The saturation field of the two-orbital Kanamori model on the square lattice with diagonal bonds

Spin-½ electrons move on an infinite two-dimensional lattice. Each site i also has a second orbital, labelled i′. The bond vectors, in the lattice basis, are of two types:
  α (sides): (1,0), (0,1), with t = 1, t′ = 0.5
  β (diagonals): (1,1), (1,−1), with t = 0.25, t′ = 0.12
Each site has eight bonds.

  H = Σ_bonds [−t T_ij − t′ T_i′j′] + Σ_sites [U d_i + U₂ d_i′ + U′ n_i n_i′ − J_H(2 S_i·S_i′ + (1/2) n_i n_i′ − P_ii′)],

with T_ij = Σ_σ (c†_iσ c_jσ + h.c.), n_i = n_i↑ + n_i↓, d_i = n_i↑ n_i↓, S_i the spin at i and P_ij = c†_i↑ c†_i↓ c_j↓ c_j↑ + h.c. Here U = 4, U₂ = 4, U′ = 2 and J_H = 1. There are n = 2 electrons per site. A field adds −ω times the total Sᶻ. What is the least ω = ω_c at which the state with all spins up is a ground state?

Bounds are rounded outwards (lower ones down, upper ones up), and Lanczos's values of Δ up. Percentages come from the printed bounds.

A lower bound on ω_c. The polarized state cannot hop, and is an eigenstate of H with energy 1 per site. If one flipped spin changes H by Δ, a dilute gas of them wins for ω < −Δ. Apply 3 S⁻_i + S⁻_i′, summed over the cells R with phase exp(ik·R) at k = (π, π). Lanczos's recursion from this state has the diagonal elements 0.4, 5049/965, ≈5.0421, ≈4.7147, ≈5.1318 and squared couplings 15.44, ≈18.994, ≈16.118, ≈17.581. Numbers marked ≈ are rounded from exact fractions, which the later steps use. Two vectors give Δ ≤ −1.7966, and further ones −2.5351, −2.8392 and −3.0013.
A larger basis has every configuration, up to translation, that H reaches in a few steps from a flip within one site. With 100 of them, the lowest Δ is about 0.000 at k = (0, 0), −0.653 at (0, π/2), −1.443 at (0, π), −0.665 at (π/3, π/3), −2.238 at (2π/3, 2π/3), −2.242 at (π, π/2) and −2.907 at (π, π). At k = (π, π) the proved bounds are:
steps | configurations | ω_c is at least
1 | 36 | 2.4051
2 | 100 | 2.9074
3 | 196 | 3.0608
4 | 324 | 3.1196
6 | 676 | 3.1574
7 | 900 | 3.1634
The flip can also fall apart. A hole at k = (π, π) changes H by at most −4.0000, and a distant down electron at k = (0, 0) by at most 1.0000, so ω_c ≥ 3, which is no better.

An upper bound. Spread the terms of one cell of H − ωSᶻ − μ Σ (n_i + n_i′) over equivalent places in a cluster operator h, or in several (I, II, …). The whole is then a positive sum of symmetric copies of these, so if all spins up is lowest in each, it is an exact ground state. The table has the least ω for which this was proved, with each type of term's total shared equally and with the shares optimized. In equal sharing, each of several clusters counts once for every symmetric copy that it has per cell. Sites are named by position, so 10 is the site at (1,0).
row | sites | bonds | equal weights | optimized | excess over 3.1634 | seconds
(a) | 00 01; 01 10 | 1α; 1β | 13.178 | 7.294 | 131% | 0.4
(b) | 00 01 10 | 2α 1β | 5.497 | 4.766 | 51% | 1
(c) | 00 01 10 11 | 4α 2β | 4.472 | 4.472 | 41% | 9

Row (a), with sites numbered from 1 as listed, has bonds α 12 in I and β 12 in II. At ω = 7.3 and μ = 4.224, take
  h on I = −2 T_12 − T_1′2′ + 0.767(P_11′ + P_22′)/2 − 1.564(S_1·S_1′ + S_2·S_2′)/2 + 3.203(d_1 + d_2)/2 + 3.37(d_1′ + d_2′)/2 + 0.389(n_1 n_1′ + n_2 n_2′)/2 − 2.499(n_1 + n_2)/2 − 2.458(n_1′ + n_2′)/2 − 5.853(Sᶻ_1 + Sᶻ_2)/2 − 5.758(Sᶻ_1′ + Sᶻ_2′)/2.
  h on II = −0.5 T_12 − 0.24 T_1′2′ + 0.233(P_11′ + P_22′)/2 − 0.436(S_1·S_1′ + S_2·S_2′)/2 + 0.797(d_1 + d_2)/2 + 0.63(d_1′ + d_2′)/2 + 1.111(n_1 n_1′ + n_2 n_2′)/2 − 1.725(n_1 + n_2)/2 − 1.766(n_1′ + n_2′)/2 − 1.447(Sᶻ_1 + Sᶻ_2)/2 − 1.542(Sᶻ_1′ + Sᶻ_2′)/2.
All spins up has −10.7645 and −3.9835. With Sᶻ lower by ½, 1, 3/2, … the lowest levels exceed that by about 0.21, 0.002, 1.11, 1.55, 3.99, 5.76, 8.89, 11.61 on I; 0.008, 0.002, 0.06, 0.29, 0.84, 1.50, 2.27, 2.99 on II. So ω_c ≤ 7.3. The table's 7.294 has a separate certificate, not shown, with less rounded coefficients.

Row (b) has bonds α 12 13, β 23. At ω = 4.77 and μ = 3.124, take
  h = −2(T_12 + T_13)/2 − (T_1′2′ + T_1′3′)/2 − 0.5 T_23 − 0.24 T_2′3′ + 0.974 P_11′ + 0.026(P_22′ + P_33′)/2 − 1.669 S_1·S_1′ − 0.331(S_2·S_2′ + S_3·S_3′)/2 + 2.743 d_1 + 1.257(d_2 + d_3)/2 + 2.817 d_1′ + 1.183(d_2′ + d_3′)/2 + 0.421 n_1 n_1′ + 1.079(n_2 n_2′ + n_3 n_3′)/2 − 1.967 n_1 − 1.157(n_2 + n_3)/2 − 1.782 n_1′ − 1.342(n_2′ + n_3′)/2 − 2.072 Sᶻ_1 − 2.698(Sᶻ_2 + Sᶻ_3)/2 − 3.61 Sᶻ_1′ − 1.16(Sᶻ_2′ + Sᶻ_3′)/2.
All spins up has −10.018. The levels exceed that by about 0.04, 0.001, 0.07, 0.13, 0.21, 0.71, 0.91, 2.10, 4.48, 5.80, 8.04, 9.54. So ω_c ≤ 4.77. The table's 4.766 has a separate certificate.

Row (c) has bonds α 12 13 24 34, β 14 23. At ω = 4.48 and μ = 3.223, take
  h = −2(T_12 + T_13 + T_24 + T_34)/4 − (T_1′2′ + T_1′3′ + T_2′4′ + T_3′4′)/4 − 0.5(T_14 + T_23)/2 − 0.24(T_1′4′ + T_2′3′)/2 + (P_11′ + P_22′ + P_33′ + P_44′)/4 − 2(S_1·S_1′ + S_2·S_2′ + S_3·S_3′ + S_4·S_4′)/4 + 4(d_1 + d_2 + d_3 + d_4)/4 + 4(d_1′ + d_2′ + d_3′ + d_4′)/4 + 1.5(n_1 n_1′ + n_2 n_2′ + n_3 n_3′ + n_4 n_4′)/4 − 3.223(n_1 + n_2 + n_3 + n_4)/4 − 3.223(n_1′ + n_2′ + n_3′ + n_4′)/4 − 4.48(Sᶻ_1 + Sᶻ_2 + Sᶻ_3 + Sᶻ_4)/4 − 4.48(Sᶻ_1′ + Sᶻ_2′ + Sᶻ_3′ + Sᶻ_4′)/4.
All spins up has −9.926. The levels exceed that by about 0.004, 0.002, 0.55, 0.72, 1.29, 1.72, 2.32, 2.78, 3.44, 3.96, 4.65, 5.20, 6.15, 6.72, 7.84, 8.96. So ω_c ≤ 4.48. The table's 4.472 has a separate certificate.

Result: 3.1634 ≤ ω_c ≤ 4.472. So no larger complex can lie more than 1.3086 per flip below the best of the trial states. The upper bound comes from the separate certificate for row (c).